A particle in a polyomino of 18 squares

· A · · · ·
B C D E F G
H I J K L ·
M N O P · ·
· Q R · · ·

A to R are unit squares. Bound the lowest eigenvalue λ of the continuum −∇² in the lettered region, with ψ = 0 on its walls. How is the kinetic energy shared between the directions?

Bounds, including the ranges in percent, are rounded outwards (lower ones down, upper ones up). Gaps and those ranges come from the printed bounds.

Enlarging the region lowers λ, so the enclosing 6×5 box gives λ ≥ π²(1/36 + 1/25) ≥ 0.6689. Rounding it into a disc of the same area 18 also lowers it (Faber–Krahn), so λ ≥ 2.4048²π/18 ≥ 1.009. Along a wall-to-wall chord of length ℓ, the kinetic energy is at least π²/ℓ² per unit probability. Summed over the axis-parallel chords through a point, 1/ℓ² is 1/36 + 1/25 = 61/900 in C; 1/25 + 1/25 = 2/25 in I; 1/36 + 1/16 = 13/144 in D; 1/25 + 1/16 = 41/400 in J and N; 1/16 + 1/16 = 1/8 in O; 1/36 + 1/9 = 5/36 in B and E; and no less in A, F, G, H, K, L, M, P, Q and R. So λ ≥ 61π²/900 ≥ 0.6689.

The inscribed 4×3 rectangle BCDEHIJKMNOP gives λ ≤ 25π²/144 ≤ 1.714. A better trial state mixes the normalized ground states of three rectangles, each extended by zero: u₁ on BCDEHIJKMNOP (4×3, level 1.714), u₂ on BCDEFHIJKL (5×2, level 2.863) and u₃ on CDIJNOQR (2×4, level 3.085). Where they overlap, (∫uᵢuⱼ, ∫∇uᵢ·∇uⱼ) is (0.753, 1.13) for u₁u₂; (0.756, 0.934) for u₁u₃; (0.442, 0.448) for u₂u₃. These are rounded to the safe side, and ψ = 10u₁ + u₂ + 2u₃ has ∫ψ² ≥ 152.068 and ∫|∇ψ|² ≤ 248.355, so λ ≤ 1.634.

Hersch's method gives each shared edge its own number p, and adds p∫ψ² over that edge to the energy on one side and −p∫ψ² on the other, which changes nothing in total. Each square then separates into intervals with these Robin coefficients at their ends (∞ at walls), and λ is at least the lowest square's level. The table gives each interval's two coefficients and its ground state, with rounded constants and coordinates measured within the square, and adds up the exact levels, each rounded down.

square | x ends: ground state | y ends: ground state | level ≥
A | (∞, ∞): sin(πx) | (−2.94, ∞): sinh(2.92(1−y)) | 9.869 − 8.545 = 1.324
B | (∞, −1.01): sinh(0.173x) | (−0.51, ∞): sin(1.15(1−y)) | −0.031 + 1.333 = 1.302
C | (1.01, 0.14): cos(0.957x − 0.81) | (−0.57, 2.94): sin(0.619(1−y) + 0.21) | 0.916 + 0.383 = 1.299
D | (−0.14, 0.4): cos(0.433x + 0.31) | (−0.6, ∞): sin(1.05(1−y)) | 0.187 + 1.108 = 1.295
E | (−0.4, 0.91): sin(0.353(1−x) + 0.37) | (−0.57, ∞): sin(1.09(1−y)) | 0.124 + 1.184 = 1.308
F | (−0.91, 2.94): sinh(0.624(1−x) + 0.22) | (−0.36, ∞): sin(1.30(1−y)) | −0.389 + 1.692 = 1.303
G | (−2.94, ∞): sinh(2.92(1−x)) | (∞, ∞): sin(πy) | −8.545 + 9.869 = 1.324
H | (∞, −0.79): sin(0.777x) | (0.26, 0.51): cos(0.843y − 0.30) | 0.604 + 0.710 = 1.314
I | (0.79, −0.06): cos(0.738x − 0.82) | (0.25, 0.57): cos(0.864y − 0.28) | 0.544 + 0.747 = 1.291
J | (0.06, 0.5): cos(0.703x − 0.085) | (0.28, 0.6): cos(0.894y − 0.30) | 0.494 + 0.799 = 1.293
K | (−0.5, 1.55): sin(0.451(1−x) + 0.28) | (0.63, 0.57): cos(1.04y − 0.54) | 0.202 + 1.088 = 1.290
L | (−1.55, ∞): sinh(1.36(1−x)) | (∞, 0.36): sin(1.77y) | −1.843 + 3.137 = 1.294
M | (∞, −1.2): sinh(0.790x) | (∞, −0.26): sin(1.39y) | −0.625 + 1.918 = 1.293
N | (1.2, −0.07): cos(0.865x − 0.95) | (1.33, −0.25): sin(0.738y + 0.51) | 0.748 + 0.544 = 1.292
O | (0.07, 0.91): cos(0.881x − 0.079) | (1.39, −0.28): sin(0.722y + 0.48) | 0.776 + 0.520 = 1.296
P | (−0.91, ∞): sin(0.515(1−x)) | (∞, −0.63): sin(1.02y) | 0.265 + 1.031 = 1.296
Q | (∞, −0.05): sin(1.54x) | (∞, −1.33): sinh(1.03y) | 2.366 − 1.058 = 1.308
R | (0.05, ∞): sin(1.60(1−x)) | (∞, −1.39): sinh(1.12y) | 2.566 − 1.266 = 1.300

Hence λ ≥ 1.290, set by K. Subdividing tightens this. Each row below uses the optimal p on its grid for the lower bound, and Rayleigh–Ritz with piecewise biquadratic functions for the upper one. Graded parts grow as 1:3:5:… from both ends.

parts per side | numbers p | functions | lower | upper | gap/upper | time
1 | 25 | 51 | 1.296 | 1.388 | 6.6% | 9 ms
2 equal | 122 | 245 | 1.329 | 1.379 | 3.6% | 30 ms
4 equal | 532 | 1065 | 1.351 | 1.375 | 1.7% | 70 ms
8 equal | 2216 | 4433 | 1.362 | 1.373 | 0.80% | 0.3 s
8 graded | 2216 | 4433 | 1.3664 | 1.3717 | 0.39% | 0.3 s
16 graded | 9040 | 18081 | 1.3699 | 1.3715 | 0.12% | 1.4 s

The certificate's 1.290 closes 78% of the gap between Faber–Krahn's 1.009 and the upper bound 1.3715.

Let T be the ground state's kinetic energy along the x axis. Multiplying that term by t is the same as dividing lengths along the axis by √t, and the new level is at most 1.3715 + (t − 1)T.

t | lower | upper | hence
0.25 | 0.8446 | 0.8465 | T ≤ 0.703
0.64 | 1.1444 | 1.1467 | T ≤ 0.631
0.81 | 1.2540 | 1.2565 | T ≤ 0.619
1.21 | 1.4893 | 1.4921 | T ≥ 0.560
1.44 | 1.6153 | 1.6182 | T ≥ 0.554
4 | 2.8345 | 2.8386 | T ≥ 0.487

With 1.3699 ≤ λ ≤ 1.3715, T is 40% to 46% of λ along x (the best trial state has 42.9%).